The Neumann gap of a polyomino of 18 squares

· · · A B ·
· C D E F G
H I J K L M
N O P Q · ·
· R · · · ·

With ∂ψ/∂n = 0 on the boundary of these 18 unit squares, the continuum −∇² has λ₁ = 0. Bound λ₂. Where is its eigenfunction steepest?

Bounds are rounded outwards (lower ones down, upper ones up). Widths come from the printed bounds.

Let m be the mean of ψ on a square. Over adjacent pairs, Σ(m − m′)² ≤ ∫|∇ψ|², and the variance within the squares is at most ∫|∇ψ|²/π². Adding the variances between and within them gives 1/λ₂ ≤ 1/a + 1/π², where a is the gap of the squares' graph Laplacian.

Dropping BF, CI, DJ, FL, GM, HN, IO and JP leaves a tree. Join every pair of squares by its path. By Cauchy–Schwarz, 18/a is at most the largest total length of the paths through one link.

link | smaller side | sizes | each side's summed distances to it | total length
EK | ABCDEFG | 7, 11 | 9, 23 | 7×11 + 11×9 + 7×23 = 337
KQ | NOPQR | 5, 13 | 9, 25 | 5×13 + 13×9 + 5×25 = 307
PQ | NOPR | 4, 14 | 5, 38 | 4×14 + 14×5 + 4×38 = 278
OP | NOR | 3, 15 | 2, 52 | 3×15 + 15×2 + 3×52 = 231
JK | HIJ | 3, 15 | 3, 33 | 3×15 + 15×3 + 3×33 = 189
IJ | HI | 2, 16 | 1, 48 | 2×16 + 16×1 + 2×48 = 144
AE | AB | 2, 16 | 1, 40 | 2×16 + 16×1 + 2×40 = 128
DE | CD | 2, 16 | 1, 40 | 2×16 + 16×1 + 2×40 = 128
EF | FG | 2, 16 | 1, 40 | 2×16 + 16×1 + 2×40 = 128
KL | LM | 2, 16 | 1, 36 | 2×16 + 16×1 + 2×36 = 120
NO | N | 1, 17 | 0, 68 | 17 + 68 = 85
OR | R | 1, 17 | 0, 68 | 17 + 68 = 85
HI | H | 1, 17 | 0, 64 | 17 + 64 = 81
AB | B | 1, 17 | 0, 56 | 17 + 56 = 73
CD | C | 1, 17 | 0, 56 | 17 + 56 = 73
FG | G | 1, 17 | 0, 56 | 17 + 56 = 73
LM | M | 1, 17 | 0, 52 | 17 + 52 = 69

So a ≥ 18/337 and λ₂ ≥ 0.0531. The full Laplacian has the diagonal (2, 2, 2, 3, 4, 4, 2, 2, 4, 4, 4, 3, 2, 2, 4, 3, 2, 1). With 0.228 taken off it, the pivots are 1.77, 1.21, 1.77, 2.21, 2.49, 2.08, 1.29, 1.77, 2.46, 2.47, 2.37, 1.11, −1.29, 1.07, 1.89, 1.77, 1.46, 0.0024. Only M's is negative, so a > 0.228 and λ₂ ≥ 0.222. From above, try a bilinear ψ with these corner values:

  ·   ·   ·  15  16  18   ·
  · −10  −6   8  15  19  22
−20 −15  −8   2  12  19  22
−21 −19 −12  −3   6  18  22
−22 −21 −16  −5  −1   ·   ·
  · −21 −22   ·   ·   ·   ·

Summed from A to R, ∫|∇ψ|² = (228 + 58 + 264 + 976 + 564 + 204 + 54 + 120 + 390 + 664 + 724 + 640 + 76 + 28 + 274 + 658 + 400 + 114)/6 = 3218/3, ∫ψ² = (6666 + 10432 + 3552 + 520 + 3360 + 9606 + 15156 + 12714 + 6756 + 1324 + 1012 + 7120 + 14800 + 15514 + 10540 + 3244 + 214 + 14448)/36 = 68489/18 and ∫ψ = −1. Without its mean, ψ gives λ₂ ≤ 0.282. On triangles of diameter h, Crouzeix–Raviart elements with Liu's correction, and conforming linear ones, give these lower and upper bounds:

h | edges | lower | upper | width/upper | time
1 | 119 | 0.240 | 0.283 | 15% | 10 ms
1/2 | 454 | 0.252 | 0.268 | 6.0% | 20 ms
1/4 | 1772 | 0.2568 | 0.2628 | 2.3% | 50 ms
1/8 | 7000 | 0.2585 | 0.2609 | 0.92% | 0.4 s (also bounding λ₃ to λ₆)

As the last mesh also gives λ₃ ≥ 0.866, the level is simple. An accurate trial state spends these percentages of its kinetic energy in each square, uncertified:

 ·  ·  ·  3  1  ·
 ·  4 12 11  4  1
 2  7 10 13  9  1
 1  5  9  6  ·  ·
 ·  1  ·  ·  ·  ·

D, E and K take 36% of it, on 17% of the area.